Two strictly correlated electrons in an exponential cloud with a power-law core

In continuous three-dimensional space, two electrons have a density ρ that is the sum of a part ∝ (1 + r²/4)⁻⁵, holding 0.5, and a part ∝ exp(−2r/3), holding 1.5. Pairs at distance d repel with w = 1/d. V is the least mean repulsion of any plan, a joint distribution of the two positions with density ρ.

Bounds on the repulsion are rounded outwards (lower ones down, upper ones up). Gaps come from the printed numbers.

The distance is at most r₁ + r₂, with equality on opposite sides of the centre. Its mean is therefore at most ∫rρ ≈ 0.5·1.358 + 1.5·4.5 = 7.429, and as w is falling and convex, V ≥ w(∫rρ) ≥ 0.134. Placing the second electron at −r₁ gives V ≤ ∫ρ/(4r) ≤ 0.253. Convexity also makes it best to match small radii with large ones, since swapping partners brings two distances closer together whenever one pair has both larger radii. With N(r) the mean number within r, the optimal plan has N(r₁) = t and N(r₂) = 2 − t, for t uniform in (0, 1). The two radii meet at r = 3.11.

To bound its energy, cut t into K equal slices. Since w is convex, a pair's mean repulsion in a slice is at least w at its mean distance (Jensen), and at most the chord of w there, drawn across all distances that the positions' ranges allow (w at the least, if they are unbounded). For K = 5, with the chords from unrounded radii:
t | inner radius | outer radius | mean distance | repulsion ≥ | ≤
0 to 0.2 | 0 to 0.948 | 7.35 to ∞ | 0.666 + 9.43 | 0.0990 | 0.1361
0.2 to 0.4 | 0.948 to 1.39 | 5.72 to 7.35 | 1.169 + 6.458 | 0.1311 | 0.1335
0.4 to 0.6 | 1.39 to 1.88 | 4.67 to 5.72 | 1.626 + 5.168 | 0.1471 | 0.1491
0.6 to 0.8 | 1.88 to 2.45 | 3.83 to 4.67 | 2.157 + 4.236 | 0.1564 | 0.1584
0.8 to 1 | 2.45 to 3.11 | 3.11 to 3.83 | 2.775 + 3.462 | 0.1603 | 0.1624

Averaging over the slices, with the last upper bound standing for V in gap/V:
K | V ≥ | V ≤ | gap/V | time
1 | 0.134 | 0.322 | 135% | <0.01 s
2 | 0.137 | 0.182 | 32% | <0.01 s
5 | 0.13878 | 0.14790 | 6.5% | 0.01 s
20 | 0.13932 | 0.14038 | 0.76% | 0.04 s
100 | 0.139392 | 0.139503 | 0.080% | 0.2 s
500 | 0.1393997 | 0.1394134 | 0.0098% | 0.9 s

The dual certificate is the Kantorovich potential u, with u′(r) = w′(r + f), where f is the partner's radius, and u(∞) = 0. Then u(r₁) + u(r₂) − w(d) is greatest on the plan, where it equals 0.274, so V = ∫ρu − 0.274. Uncertified values:
r | N(r) | f | w(r + f) | u(r) | u(f)
0.3 | 0.010 | 13.32 | 0.073 | 0.273 | 0.074
0.53 | 0.050 | 10.27 | 0.093 | 0.272 | 0.095
0.83 | 0.150 | 7.984 | 0.113 | 0.268 | 0.119
1.2 | 0.314 | 6.31 | 0.133 | 0.263 | 0.145
1.5 | 0.448 | 5.44 | 0.144 | 0.257 | 0.161
1.9 | 0.609 | 4.62 | 0.153 | 0.248 | 0.179
2.3 | 0.750 | 4.03 | 0.158 | 0.238 | 0.194
2.8 | 0.909 | 3.43 | 0.161 | 0.225 | 0.209
3.3 | 1.056 | 2.92 | 0.161 | 0.213 | 0.222
4.2 | 1.293 | 2.17 | 0.157 | 0.190 | 0.241
5.7 | 1.596 | 1.40 | 0.141 | 0.156 | 0.259
8 | 1.851 | 0.827 | 0.113 | 0.119 | 0.268